A one-dimensional cluster A₂B with contact forces

The real line holds two bosons A of mass 5 and one particle B of mass 4. H = Σpᵢ²/2mᵢ + Σgᵢⱼδ(xᵢ − xⱼ) over three pairs (ħ = 1), where g(AA) = 0 and g(AB) = −1. Is A₂B stable, and where is the bottom E of its spectrum?

Decimal bounds, including those on the margin of stability, are rounded outwards (lower ones down, upper ones up). Percentages come from the printed bounds.

A pair of reduced mass μ has the cusp exp(−κ|x|), with κ = −μg: κ(AA) = 0 × 5/2 = 0 and κ(AB) = 1 × 20/9 = 20/9. So AB is bound at −½ × 20/9 × 1 = −10/9.

Hall–Post: the internal kinetic energy is the sum of the pairs' relative ones with weights (mᵢ + mⱼ)/14, and each weight divides that pair's energy. That gives E ≥ −2 × (10/9)/(9/14) = −280/81 ≥ −3.4568.

Barta: E is at least the least Hψ/ψ of any positive ψ. The product ψ of the three cusps cancels every δ, and decays in each gap at the rate a = Σκ of the pairs spanning it. With vᵢ = −∂ᵢ ln ψ/mᵢ, the two orderings up to reflection have
ordering | a | v | Hψ/ψ = −Σ½mv² | probability
AAB | 20/9, 40/9 | −4/9, −4/9, 10/9 | −40/81 − 40/81 − 200/81 = −280/81 | 1/2
ABA | 20/9, 20/9 | −4/9, 0, 4/9 | −40/81 − 40/81 = −80/81 | 1/2
The least value, in AAB, proves E ≥ −280/81 ≥ −3.4568. The probabilities go as 1/Πa, halved for ABA with no separate mirror image, and averaging gives E ≤ −20/9 ≤ −2.2222.

The v need not be a gradient. Squaring ∂ᵢ + mᵢvᵢ proves E ≥ −max Σ½mv² whenever the separation speeds of two neighbours, before and after their exchange, add up to at least −2g: 0 for AA and 2 for AB. The optimum rounds to this, with v reversed and negated in mirror images.
ordering | v | Σ½mv²
AAB | −0.37, −0.37, 0.93 | 2.4143
ABA | −0.7, 0, 0.7 | 2.45
In AAB, for instance, AA has 2 × 0 = 0 and AB has 1.3 + 0.7 = 2 with ABA. Hence E ≥ −2.45.

For an upper bound, let the rate in a gap depend freely on the two groups that it separates: a = 2.7 for A–AB and 4.1 for B–A₂.
ordering | probability | v | Σ½mv² | contacts Σga
AAB | 0.5684 | −0.54, −0.28, 1.025 | 3.026 | −4.1
ABA | 0.4316 | −0.54, 0, 0.54 | 1.458 | −2.7 − 2.7 = −5.4
The unrounded entries give E ≤ −2.3116, and sums of 3, 8 and 24 such functions, with identical particles told apart and then symmetrized, give −2.3389, −2.3464 and −2.3473 (0.37 s).

Against E ≤ −2.3473, relative gaps are 47% for Hall–Post, 47% for Barta and 3.4% for the unrounded v, whose bound is −2.4267 (5 ms). Uncertified, the optimum's multipliers (and the trial state) give probability 0.652 (0.594) to AAB and 0.348 (0.406) to ABA, while ⟨δ⟩ is 1.21 (1.43) for AA and 2.43 (2.35) for AB.

Thresholds are −10/9 for A + AB and 0 for B + A₂. So A₂B is stable, by at least 1.2361 and at most 1.3156, against A + AB.